Electron capture from C⁵⁺ (n = 3) into Na¹⁰⁺ (n = 5)

An electron in ℝ³ has H = −½Δ − 11/r_A − 6/r_B in atomic units, with A and B fixed R apart. In ξ = (r_A+r_B)/R and η = (r_B−r_A)/R, the level 6hπ of NaC¹⁶⁺ has axial angular momentum m = 1, no node in ξ and 4 nodes in η, and 7iπ has one more in η (the names are those of the united atom). How close do their energies E come for 8 ≤ R ≤ 13?

Bounds are rounded outwards (lower ones down, upper ones up). Percentages and the tables' bounds on the gap come from the printed numbers.

A's n = 5 parabolic state with n₁ = 0, n₂ = 3 has E ≈ −121/50 − 6/R − 135/(11R²) − 2250/(121R³), and B's n = 3 state with n₂ = 1 has E ≈ −2 − 11/R − 33/(4R²) + 11/(4R³). To order 1/R these uncertified curves meet at 5/(21/50) = 11.9, and with all their terms at 10.5. Their combinations have 3 + 1 = 4 or 5 nodes in η.

With E = −2p²/R², 2r_Ar_B(H−E) is the sum of X = −∂(ξ²−1)∂ + 1/(ξ²−1) + p²(ξ²−1) − 17Rξ on ξ > 1 and Y = −∂(1−η²)∂ + 1/(1−η²) + p²(1−η²) − 5Rη on |η| < 1. Both levels use X's lowest eigenvalue α, with Y's fifth or sixth β. Those never coincide, so 6hπ and 7iπ can't cross. As α + β grows with p and vanishes at a level, the level is above a trial energy exactly when α + β > 0 there. On Laguerre and Legendre series, X and Y are diagonal plus a sum of squares. Dropping the squares beyond a cut gives exact floors under α and β, and zeroing the coefficients beyond it gives ceilings.
At R = 10.53 and p = 13.16, 6hπ has α ≤ −139.20 and β ≤ 139.14, so α + β ≤ −0.06, and 7iπ has α ≥ −139.21 and β ≥ 139.23, so α + β ≥ 0.02. In Y, 173.2(1−η²) − 52.65η crests at η = −0.15 with the value 177.2, 38.1 above 6hπ's β ≈ 139.1, so the electron has to tunnel from B to A.

At 10.53, cuts at N Laguerre and L Legendre terms give:
N | L | 6hπ | 7iπ | apart by at least | time
2 | 11 | [−4.90, −3.11] | [−4.12, −2.88] | overlap | 8 ms
2 | 13 | [−3.39, −3.12] | [−3.16, −3.05] | overlap | 8 ms
2 | 15 | [−3.204, −3.123] | [−3.148, −3.113] | overlap | 9 ms
3 | 17 | [−3.1288, −3.1253] | [−3.1240, −3.1226] | 0.0013 | 10 ms
3 | 19 | [−3.12585, −3.12564] | [−3.12317, −3.12297] | 0.00247 | 10 ms
4 | 21 | [−3.12567, −3.12566] | [−3.12300, −3.12299] | 0.00266 | 10 ms

From 8 to 13 the two trade places. The last column has each one's probability (uncertified) of being on B's side of the crest in Y's potential.
R | 6hπ | 7iπ | gap ≤ | on B
8 | [−3.54, −3.53] | [−3.43, −3.42] | 0.12 | 0.89, 0.12
10.4 | [−3.1401, −3.1400] | [−3.1350, −3.1349] | 0.0052 | 0.89, 0.11
10.47 | [−3.1321, −3.1320] | [−3.1287, −3.1286] | 0.0035 | 0.76, 0.24
10.53 | [−3.125668, −3.125667] | [−3.122995, −3.122994] | 0.00268 | 0.46, 0.54
10.6 | [−3.1192, −3.1191] | [−3.1157, −3.1156] | 0.0036 | 0.14, 0.86
10.7 | [−3.1107, −3.1106] | [−3.1047, −3.1046] | 0.0061 | 0.03, 0.97
13 | [−2.966, −2.965] | [−2.897, −2.896] | 0.070 | <0.01, >0.99

A table says nothing between its rows, but the product RE falls as R grows, by the virial theorem. So on a stretch [x, y] the gap is at least (y × 7iπ's floor at y − x × 6hπ's ceiling at x)/y. For instance,
on [12.7, 13], (12.7×2.98 − 13×2.897)/13 ≥ 0.0142;
on [12.44, 12.7], (12.44×2.994 − 12.7×2.92)/12.7 ≥ 0.0127;
on [12.21, 12.44], (12.21×3.007 − 12.44×2.94)/12.44 ≥ 0.0114;
on [10.5333, 10.538], (10.5333×3.1253 − 10.538×3.1222)/10.538 ≥ 0.00170;
on [10.5286, 10.5333], (10.5286×3.1258 − 10.5333×3.1227)/10.5333 ≥ 0.00170;
on [10.5239, 10.5286], (10.5239×3.1262 − 10.5286×3.1232)/10.5286 ≥ 0.00160;
on [8.31, 8.6], (8.31×3.466 − 8.6×3.333)/8.6 ≥ 0.0161;
on [8, 8.31], (8×3.534 − 8.31×3.374)/8.31 ≥ 0.0281.
85 stretches prove a gap of at least 0.00150, 176 stretches (2.7 s) prove 0.00250, and 319 stretches (4.9 s) prove 0.00263. So the least gap is in [0.00263, 0.00268], which fixes it to 1.9%; its top end is 0.13% of C⁵⁺'s n = 3 binding energy.

The slopes of the two series differ by 5/R² − 8.05/R³ − 64.0/R⁴ = 0.0331 at R = 10.5. With that, Landau–Zener theory (no bound) gives even odds of capture in one passage at the radial speed π(0.00268)²/(2 ln 2 × 0.0331) = 0.00049.